CH⁶⁺ at a bond length of 1: a moment bootstrap for the energy, and which identities to add

An electron moves around two fixed nuclei on the z axis: A, of charge 6, at z = −0.5, and B, of charge 1, at z = 0.5. Its distances are a from A and b from B. E is the ground-state energy. In atomic units, without the constant Coulomb energy between A and B,
  H = −∇²/2 + V, with V = −6/a − 1/b.
A large variational calculation gives E ≈ −19.0019 (computed), and the continuum starts at 0. The task is to prove a lower bound without a basis set.

The configurations are |a − b| ≤ 1 ≤ a + b. Let c = (a² + b² − 1)/(2ab), the cosine of the angle between the directions to A and B. The lowest state is unique and has no nodes, so it is a function of a and b. With Δ = ∇²,
  |∇a|² = 1, |∇b|² = 1, ∇a·∇b = c, Δa = 2/a, Δb = 2/b.

Let ψ be the lowest state, ⟨X⟩ the mean of X with weight |ψ|², and g = ∇ ln ψ. For any function f, ⟨f(H − E)⟩ = 0, which after integrating by parts reads
  ⟨f|g|²/2 + f(V − E) − Δf/4⟩ = 0.
For any vector field Y, integrating by parts gives
  ⟨Y·g + div Y/2⟩ = 0,
where div(h∇v) = ∇h·∇v + hΔv. Here Y and ∇f must stay bounded near the charges, have no jumps, and grow at most like a power, so that no boundary term is left. The bootstrap keeps a few of these identities, forgets that they come from a wave function, and allows any probability distribution of the configuration and of g that satisfies them. The bound is the lowest energy of any allowed distribution. An identity that this distribution already satisfies can't improve it alone. One that it violates may not either, if other distributions tie with it. To prove a bound, add the identities with multipliers, so that f and Y become sums. Completing the square in g gives
  ⟨f(V − E) − Δf/4 + div Y/2 − |Y|²/(2f)⟩ ≤ 0, provided that f ≥ 0.
So if the function in these brackets is nowhere negative with E₀ in place of E, then (E − E₀)⟨f⟩ ≥ 0, and E ≥ E₀. “Proved” means that this was verified rigorously for all configurations by Bernstein subdivision. Proved bounds are rounded down, and the gaps and their percentages come from the bounds and E as printed. Limits are for ε → 0⁺, and a vanishing probability can still add to a mean that is large there. The distributions are rounded, so they meet even the kept identities only to within about 3% of their terms.

Each round scans a list of 28 simple identities for single additions, taking each f with its matching Y. It also looks for groups, by adding all the identities up to some degree and, if they gain, dropping the least useful in turn. It sets aside additions that gain too little, are numerically doubtful, or would bring more than 6 new identities or 17 in all. Of the rest it keeps the one with the largest estimate of ln(old gap/new gap)/(n + 1), even if another has a better bound. Here n is the number of identities added, and the gap is to the computed E. Any other additions shown are picked afterwards, and only if their bounds are worse and don't nearly tie. The tests on the distributions also come afterwards, and play no part in the choice.

Start with (1), (2) and (3):
  (1) f = 1: ⟨|g|²⟩/2 − 6⟨1/a⟩ − ⟨1/b⟩ − E = 0.
  (2) Y = ∇a: ⟨∇a·g⟩ + ⟨1/a⟩ = 0.
  (3) Y = ∇b: ⟨∇b·g⟩ + ⟨1/b⟩ = 0.
With f = 1 and Y = 6∇a + ∇b, E ≥ −24.5 is proved, which leaves a gap of 5.5 to the computed E.
The allowed distribution with the lowest energy is about this one (computed), which no wave function has:
  probability 1 at a = 0.2, b = 1.2 (on the axis, on the side of A), with g = −6∇a − ∇b
  probability 6.2ε at a = 1 + ε, b = ε (at B), with g = −6∇a − ∇b
  probability 2ε at a = ε, b = 1 + ε (at A), with g = −6∇a − ∇b

Round 1. Some of the candidate identities, tested on this distribution with E = −24.5:
  (4) f = ab: ⟨ab|g|²⟩/2 − ⟨a/b⟩/2 − ⟨b/a⟩/2 − ⟨a⟩ − 6⟨b⟩ − ⟨c⟩/2 − E⟨ab⟩ = 0.
    Here the left side is 5.88 − 3.18 − 4.00 − 0.20 − 7.20 − 0.50 + 5.88 ≈ −3.32.
  (5) Y = ab∇a: ⟨ab∇a·g⟩ + 3⟨b⟩/2 + ⟨ac⟩/2 = 0.
    Here the left side is −1.68 + 1.80 + 0.10 ≈ 0.22.
  (6) Y = ab∇b: ⟨ab∇b·g⟩ + 3⟨a⟩/2 + ⟨bc⟩/2 = 0.
    Here the left side is −1.68 + 0.30 + 0.60 ≈ −0.78.
  (7) f = a³: ⟨a³|g|²⟩/2 − 3⟨a⟩ − ⟨a³/b⟩ − 6⟨a²⟩ − E⟨a³⟩ = 0.
    Here the left side is 0.20 − 0.60 − 6.21 − 0.24 + 0.20 ≈ −6.65.
  (8) Y = a³∇a: ⟨a³∇a·g⟩ + 5⟨a²⟩/2 = 0.
    Here the left side is −0.056 + 0.100 ≈ 0.044.
  (9) Y = a³∇b: ⟨a³∇b·g⟩ + ⟨a³/b⟩ + 3⟨a²c⟩/2 = 0.
    Here the left side is −0.06 + 6.21 + 0.06 ≈ 6.21.
  (10) f = b: ⟨b|g|²⟩/2 − ⟨1/b⟩/2 − 1 − 6⟨b/a⟩ − E⟨b⟩ = 0.
    Here the left side is 29.4 − 3.5 − 1.0 − 48.0 + 29.4 ≈ 6.3.
  (11) Y = b∇a: ⟨b∇a·g⟩ + ⟨b/a⟩ + ⟨c⟩/2 = 0.
    Here the left side is −8.40 + 8.00 + 0.50 ≈ 0.10.
  (12) Y = b∇b: ⟨b∇b·g⟩ + 3/2 = 0.
    Here the left side is −8.40 + 1.50 ≈ −6.90.
Adding identities to those kept so far would give (computed):
  (4), (5) and (6): no gain (meaning under about 1% of what is left to gain)
  (7), (8) and (9): E ≥ −19.1
  (10), (11) and (12): E ≥ −19.3
Keep (7), (8) and (9). Leaving one of them out would give, for example (computed):
  (7) and (8) alone: no gain
With f = 1 + 0.043a³ and Y = (6.008 − 0.8a³)∇a + (0.046 + a³)∇b, E ≥ −19.136 is proved, which leaves a gap of 0.13.

Round 2. Some of the candidate identities:
  (13) Y = a∇b: ⟨a∇b·g⟩ + ⟨a/b⟩ + ⟨c⟩/2 = 0.
  (14) Y = a∇a: ⟨a∇a·g⟩ + 3/2 = 0.
Adding identities to those kept so far would give (computed):
  (10), (11) and (12): E ≥ −19.054
  (10) and (13): E ≥ −19.035
  (14): E ≥ −19.124
Keep (10) and (13). Leaving one of them out would give, for example (computed):
  (13) alone: E ≥ −19.087
  (10) alone: E ≥ −19.102
With f = 1 + 0.057b + 0.04a³ and Y = (6.3434 − 0.6a³)∇a + (−0.0095 + 0.48a + 0.7a³)∇b, E ≥ −19.036 is proved, which leaves a gap of 0.034.
The allowed distribution with the lowest energy is about this one (computed), which no wave function has:
  probability 0.495 at a = 0.39, b = 1.21 (on the side of A), with g = −5.89∇a − 0.2∇b
  probability 0.33 at a = 0.235, b = 0.765 (between A and B, on the side of A), with g = −6.07∇a − 0.11∇b
  probability 0.17 at a = 0.052, b = 1.052 (on the axis, on the side of A), with g = −5.98∇a − 0.015∇b
  probability 0.005 at a = 1.14, b = 0.14 (on the axis, on the side of B), with g = −5.11∇a − 1.5∇b

Round 3. Some of the candidate identities, tested on this distribution with E = −19.036:
  (15) f = b²: ⟨b²|g|²⟩/2 − 3/2 − 6⟨b²/a⟩ − ⟨b⟩ − E⟨b²⟩ = 0.
    Here the left side is 20.0 − 1.5 − 37.8 − 1.0 + 21.1 ≈ 0.8.
  (16) Y = b²∇a: ⟨b²∇a·g⟩ + ⟨b²/a⟩ + ⟨bc⟩ = 0.
    Here the left side is −6.64 + 6.30 + 0.32 ≈ −0.02.
  (17) Y = b²∇b: ⟨b²∇b·g⟩ + 2⟨b⟩ = 0.
    Here the left side is −2.91 + 2.06 ≈ −0.85.
  (18) f = a²: ⟨a²|g|²⟩/2 − 3/2 − ⟨a²/b⟩ − 6⟨a⟩ − E⟨a²⟩ = 0.
    Here the left side is 1.84 − 1.50 − 0.13 − 1.71 + 1.91 ≈ 0.41.
  (19) Y = a²∇b: ⟨a²∇b·g⟩ + ⟨a²/b⟩ + ⟨ac⟩ = 0.
    Here the left side is −0.242 + 0.133 + 0.063 ≈ −0.046.
  (6) as above.
    Here the left side is −0.652 + 0.428 + 0.159 ≈ −0.065.
  (14) as above.
    Here the left side is −1.72 + 1.50 ≈ −0.22.
  (20) Y = a²∇a: ⟨a²∇a·g⟩ + 2⟨a⟩ = 0.
    Here the left side is −0.608 + 0.570 ≈ −0.038.
Adding identities to those kept so far would give (computed):
  (15), (16) and (17): E ≥ −19.030
  (19): E ≥ −19.030
  (6): E ≥ −19.032
  (14): E ≥ −19.033
  (18), (19) and (20): E ≥ −19.024
Keep (18), (19) and (20). Leaving one of them out would give, for example (computed):
  (18) and (19) alone: E ≥ −19.029
  (18) and (20) alone: E ≥ −19.034
With f = 1 + 0.047b + 0.06a² + 0.021a³ and Y = (6.2863 + 0.6a² − 0.9a³)∇a + (−0.0102 + 0.5a − 0.34a² + 0.97a³)∇b, E ≥ −19.025 is proved, which leaves a gap of 0.023.
The allowed distribution with the lowest energy is about this one (computed), which no wave function has:
  probability 0.39695 at a = 0.39, b = 1.18 (on the side of A), with g = −5.93∇a − 0.18∇b
  probability 0.26 at a = 0.11, b = 1.11 (on the axis, on the side of A), with g = −5.98∇a − 0.04∇b
  probability 0.21 at a = 0.275, b = 0.725 (between A and B, on the side of A), with g = −6.08∇a − 0.12∇b
  probability 0.13 at a = 0.07, b = 0.93 (between A and B, on the side of A), with g = −6.02∇a − 0.022∇b
  probability 0.003 at a = 1.104, b = 0.104 (on the axis, on the side of B), with g = −5.25∇a − 1.3∇b
  probability 0.00005 at a = 4, b = 4 (in the midplane), with g = 11.9∇a − 16.8∇b

Round 4. Some of the candidate identities, tested on this distribution with E = −19.025:
  (12) as above.
    Here the left side is −1.84 + 1.50 ≈ −0.34.
  (21) f = a: ⟨a|g|²⟩/2 − ⟨1/a⟩/2 − 6 − ⟨a/b⟩ − E⟨a⟩ = 0.
    Here the left side is 4.60 − 3.00 − 6.00 − 0.28 + 4.83 ≈ 0.15.
  (14) as above.
    Here the left side is −1.53 + 1.50 ≈ −0.03.
  (11) as above.
    Here the left side is −6.20 + 6.11 + 0.08 ≈ −0.01.
Adding identities to those kept so far would give (computed):
  (12) and (21): E ≥ −19.0177
  (14) and (21): E ≥ −19.0202
  (11): E ≥ −19.0230
Keep (12) and (21). Leaving one of them out would give, for example (computed):
  (12) alone: E ≥ −19.0227
  (21) alone: E ≥ −19.0208
With f = 1 + 0.09a + 0.034b − 0.491a² + 0.175a³ and Y = (6.2532 − 2.6a² + 0.43a³)∇a + (0.0063 + 0.4a − 0.01b − 0.2a² + 0.59a³)∇b, E ≥ −19.0183 is proved, which leaves a gap of 0.016.

Round 5. Adding identities to those kept so far would give (computed):
  (17): no gain
  (4), (5) and (6): E ≥ −19.0121
  (14): E ≥ −19.0170
  (15), (16) and (17): E ≥ −19.0171
Keep (4), (5) and (6). Leaving one of them out would give, for example (computed):
  (4) and (6) alone: E ≥ −19.0160
With f = 1 + 0.14a + 0.0074b − 0.81a² + 0.214ab + 0.224a³ and Y = (6.2235 − 4.6a² + 1.3ab + 1.05a³)∇a + (0.00521 + 0.44a − 0.013b − 0.05a² + 0.27a³)∇b, E ≥ −19.0125 is proved, which leaves a gap of 0.011.

Round 6. Adding identities to those kept so far would give (computed):
  (11): no gain
  (16): E ≥ −19.0109
  (17): E ≥ −19.0111
  (14): E ≥ −19.0096
Keep (14). With f = 1 − 0.27a − 0.0147b − 0.3a² + 0.39ab + 0.0145a³ and Y = (5.97342 − 2a − 1.83a² + 2.4ab − 0.13a³)∇a + (0.001 + 0.498a − 0.012b − 0.07a² − 0.02ab + 0.21a³)∇b, E ≥ −19.0099 is proved, which leaves a gap of 0.0080.

With 17 identities, the gap is 0.15% of the first one, and 0.042% of the binding energy.